Error bounds on the spin population of C in triplet BeC

BeC has a bond of 1.67 Å, with z pointing from Be to C. Ĥ is the Coulomb Hamiltonian of 6 electrons (4 more are frozen) in 8 orbitals: 3σ² 4σ² 1π² of Hartree–Fock (ROHF) in cc-pVTZ, and the 4 virtual combinations closest to the ANO-RCC-MB space. Its rounded integrals define a finite-basis problem, not the continuum one. Energies are in mEh, with totals counted from E(ROHF) = −52.269 Eh. The spin-averaged Fock levels are 3σ −729 (72% on C), 4σ −317 (61% on C), 1π −117 (81% on C), 5σ −4 (71% on Be), 2π 174 (81% on Be) and 6σ 493 (62% on Be). Percentages are uncertified weights of orbitals on atoms and, below, of vectors in excitations i → a of the ROHF determinant (only the largest are listed).

ψ is the lowest of 384 ³A₂ states (in C₂v), and A is the spin population of C, n↑ − n↓ on that atom for the largest S_z. Operators are projected on these states. Atomic orbitals are the valence ANO-RCC-MB functions, projected on the active orbitals and Löwdin-orthogonalized. Enclose ⟨A⟩ in ψ from the means E, a and standard deviations σ, Δ of Ĥ, A in trial states φ: Ritz vectors in the Hartree–Fock determinant's Krylov spaces. A sharp floor under the second level may be used. Bounds are rounded outwards. Widths are taken from the printed bounds; other table entries, intermediate steps and diagnostics use unrounded values.

As an exception, ratios quoted in the text come from the printed numbers. Bounds on sin θ are rounded up, and the worst-case cos θ down.

The one-electron matrix of n↑ has the rounded eigenvalues 0 (×4), 1 (×4). Filling the unrounded ones from either end with 4 up spins and 2 down spins gives A₋ = −2 ≤ A ≤ A₊ = 4. The determinant's Δ² = 0.823² is 45% 1π → 2π, 25% 4σ → 5σ and 24% 3σ → 6σ, and its σ² = 255² is 22% 4σ 1π → 5σ 2π, 17% 4σ² → 5σ² and 10% 3σ 1π → 2π 6σ. The second ³A₂ level (73% 4σ → 5σ), rounded down, is β = −29. A verified Cholesky factorization of Ĥ − β plus a rank-one term proves that only ψ lies below it (this step needs the whole matrix, and is not timed below).

Write ψ = φ cos θ + χ sin θ, with χ ⊥ φ. Any admixture of levels above β adds to the spread of φ's energy, so (Temple, Eckart) tan θ ≤ σ/(β − E), which for Krylov 6 is 48.34/(−29 + 96.3): at worst, sin θ = 0.584 and cos θ = 0.8117. If B ⪰ 0 has mean b in φ, Cauchy–Schwarz gives ⟨B⟩ ≥ ⟨ψ|B|φ⟩²/b ≥ (b cos θ − Δ sin θ)²/b for a positive bracket (Weinhold). Here a = 1.654 and Δ = 0.9212. For B = A + 2 the bracket is 3.654×0.8117 − 0.9212×0.584 = 2.428, so ⟨A⟩ ≥ −2 + 2.428²/3.654 ≈ −0.39. For B = 4 − A the bracket is 2.346×0.8117 − 0.9212×0.584 = 1.366, so ⟨A⟩ ≤ 4 − 1.366²/2.346 ≈ 3.21.

The same steps for each trial state, with the milliseconds taken to find it, give:
φ | dimension | ms | E | σ | a | Δ | sin θ ≤ | lower | upper
ROHF | 1 | <0.1 | 0.0 | 255 | 1.622 | 0.823 | no bound, as E > β | – | –
Krylov 2 | 2 | 0.8 | −62.5 | 155 | 1.637 | 0.853 | 0.978 | A₋ | A₊
Krylov 4 | 4 | 1 | −88.5 | 88.9 | 1.630 | 0.885 | 0.832 | −1.55 | 3.86
Krylov 6 | 6 | 2 | −96.3 | 48.3 | 1.654 | 0.921 | 0.584 | −0.39 | 3.21
Krylov 8 | 8 | 2 | −100.1 | 31.9 | 1.737 | 0.936 | 0.410 | 0.44 | 2.76
Krylov 12 | 12 | 3 | −103.2 | 15.4 | 1.952 | 0.854 | 0.203 | 1.45 | 2.36
Krylov 16 | 16 | 3 | −103.5 | 2.61 | 1.981 | 0.839 | 0.0350 | 1.91 | 2.05
Krylov 24 | 24 | 5 | −103.5 | 0.122 | 1.9814 | 0.840 | 0.00164 | 1.9786 | 1.9842

The ROHF value, 1.62184, is first excluded by Krylov 16, and Krylov 24 proves that correlation in this space raises ⟨A⟩ by 0.3567 to 0.3624. ⟨A⟩ is positive, as Krylov 8 is the first to prove. The width at Krylov 24 is 1.6% of 0.359, the distance from ROHF's 1.622 to the uncertified true 1.981.

Diagonalization (uncertified) gives E₀ = −103.53 and ⟨A⟩ = 1.98135, and locates the slack. For some of the trial states, the table compares the bound on sin θ that an exact E₀ would allow with the true value, and then shows what the error χ is made of and how much it changes ⟨A⟩:
φ | E − E₀ | Eckart's √((E − E₀)/(β − E₀)) | true sin θ | χ | unsigned cosine of χ and (A − a)φ | linear term, sin 2θ ⟨χ, Aφ⟩ | ⟨A⟩ − a
Krylov 6 | 7.2 | 0.32 | 0.28 | 83% singles | 0.69 | 0.34 | 0.33
Krylov 8 | 3.4 | 0.22 | 0.19 | 90% singles | 0.75 | 0.26 | 0.24
Krylov 12 | 0.29 | 0.062 | 0.034 | 57% singles | 0.53 | 0.031 | 0.030
Krylov 16 | 0.011 | 0.013 | 0.0072 | 66% singles | 0.0075 | 9.0×10⁻⁵ | 3.5×10⁻⁵
Krylov 24 | 1.9×10⁻⁵ | 0.00051 | 0.00022 | 55% doubles | 0.15 | −5.4×10⁻⁵ | −5.4×10⁻⁵

At Krylov 8, the bound on sin θ is 2.2 times the truth: it allows for an error only 74.5 above E₀, while the root-mean-square excitation is 168.

With Krylov 24's sin θ ≤ 0.00164, other observables are bounded too:
observable | range | ROHF | a | Δ | lower | upper
valence population of Be, the number of electrons in its atomic orbitals | [0, 6] | 1.7225 | 1.8736 | 0.751 | 1.8711 | 1.8761
dipole moment μ_z, Σqz over all charges q, about the centre of nuclear charge (in D) | [−19.1, 38.1] | −4.348 | −1.461 | 5.58 | −1.480 | −1.442

Varying Be–C, with new orbitals, Krylov 24 gives:
Be–C | β − E | σ | sin θ ≤ | range | a | Δ | lower | upper
1.50 Å | 69 | 0.119 | 0.00173 | [−2, 4] | 1.9599 | 0.870 | 1.9568 | 1.9629
1.67 Å | 75 | 0.122 | 0.00164 | [−2, 4] | 1.9814 | 0.840 | 1.9786 | 1.9842
2.00 Å | 82 | 0.145 | 0.00177 | [−2, 4] | 2.0203 | 0.739 | 2.0176 | 2.0230
2.30 Å | 88 | 0.141 | 0.00161 | [−2, 4] | 2.0278 | 0.589 | 2.0259 | 2.0298
2.70 Å | 94 | 0.0214 | 0.000229 | [−2, 4] | 2.01556 | 0.345 | 2.01540 | 2.01572

So ⟨A⟩ is higher at 2.30 Å than at any other value shown.